A strict-correlation bound on the ground state of two electrons hopping on 8 sites of a simple cubic lattice

A finite lattice model has two spin-polarized electrons, at most one per site. The sites are A (0,2,0), B (1,2,0), C (2,2,0), D (2,0,1), E (1,1,1), F (2,1,1), G (1,2,1), H (2,2,1). The screened pair energy 120 exp(−r/2)/r is rounded to w = 73, 42, 29, 22, 18, 14, 9 at squared distances r² = 1, 2, 3, 4, 5, 6, 9. An attraction −w to each of C and E (−100 on the site itself) gives the rounded site energies v = A −51, B −115, C −129, D −60, E −129, F −115, G −115, H −115. With n_i counting the particles on site i, the Hamiltonian is Ĥ = T + Σ v_i n_i + W, where W is the total repulsion and T hops with amplitude −t = −30 along the bonds AB, BC, BG, CH, DF, EF, EG, FH, GH. E₀ is its lowest eigenvalue.

Bounds are rounded outwards (lower ones down, upper ones up). Gaps come from the printed numbers.

The pair energies are
   B  C  D  E  F  G  H
A 73 22  9 29 14 42 18
B    73 14 42 29 73 42
C       18 29 42 42 73
D          42 73 18 22
E             73 73 42
F                42 73
G                   73

Upper bounds. Without hopping, the best configuration (list of occupied sites) is CE, with repulsion 29 and site energy −258, so E₀ ≤ −229. A trial vector from diagonalizing 28 states gives E₀ ≤ −308.06, with ⟨n⟩ = A 0.03, B 0.36, C 0.44, D 0.05, E 0.43, F 0.37, G 0.16, H 0.16. Gaps are relative to the 79.06 that hopping gains.

Lower bounds. For any potential u, Ĥ = (T + Σ (v_i + u_i) n_i) + (W − Σ u_i n_i). The first part describes free fermions, and is at least the sum of its lowest filled levels, which are rounded down here. The second is classical, and is at least its minimum over the 28 configurations.
1. Take u = 0. The filled levels sum to −192.96 − 156.65 = −349.61. The classical minimum is 9, at AD. So E₀ ≥ −340.61 (gap 41%).
2. Take u = −v, which leaves bare hopping. The filled levels sum to −75.70 − 43.24 = −118.94. The classical minimum is 29 − 258 = −229, at CE. So E₀ ≥ −347.94 (gap 50%).
3. Take the mean field of the trial occupations, Σ_{j≠i} w_ij ⟨n_j⟩, rounded and shifted: u = (0, 18, 10, 1, 12, 19, 42, 42). The filled levels sum to −169.02 − 143.11 = −312.13. The classical minimum is 18 − 43 = −25, at DG. So E₀ ≥ −337.13 (gap 37%).
4. Maximize over u, which is Kohn–Sham theory with the strictly correlated functional, and round: u = (0, 24, 25, 1, 24, 25, 37, 38). The filled levels sum to −163.75 − 133.31 = −297.06. The classical minimum is 18 − 38 = −20, at AH (tied with BF, BH, CE, CG, DG, EH and FG). So E₀ ≥ −317.06 (gap 11%).

Before u is rounded, mixtures of the free ground states and of the classical minima share one density, A 0.04, B 0.37, C 0.41, D 0.05, E 0.41, F 0.36, G 0.18, H 0.18 (uncertified). The determinant of the filled levels is itself a trial state, with energy at most −307.0. The gap of 9.00 has two sources: the trial vector lies 0.97 above step 4's sum of levels and 8.03 above its classical minimum. Eight of the vector's likeliest configurations are
configuration | repulsion W | Σu | W − Σu above its minimum | probability
CE | 29 | 49 | 0 | 0.204
BF | 29 | 49 | 0 | 0.147
CF | 42 | 50 | 12 | 0.137
BE | 42 | 48 | 14 | 0.131
EH | 42 | 62 | 0 | 0.053
CG | 42 | 62 | 0 | 0.053
FG | 42 | 62 | 0 | 0.040
BH | 42 | 62 | 0 | 0.038

Changing the hopping, with u optimized anew and each gap relative to that hopping's gain:
t | E₀ ≥, with u = 0 | E₀ ≥, best u | E₀ ≤ | gap
2 | −250.2 | −229.865 | −229.590 | 47%
5 | −255.9 | −234.24 | −232.62 | 45%
15 | −287.1 | −263.10 | −256.50 | 24%
30 | −340.7 | −317.06 | −308.06 | 11%
50 | −416.0 | −393.36 | −383.58 | 6.3%
200 | −1004.1 | −984.10 | −973.54 | 1.4%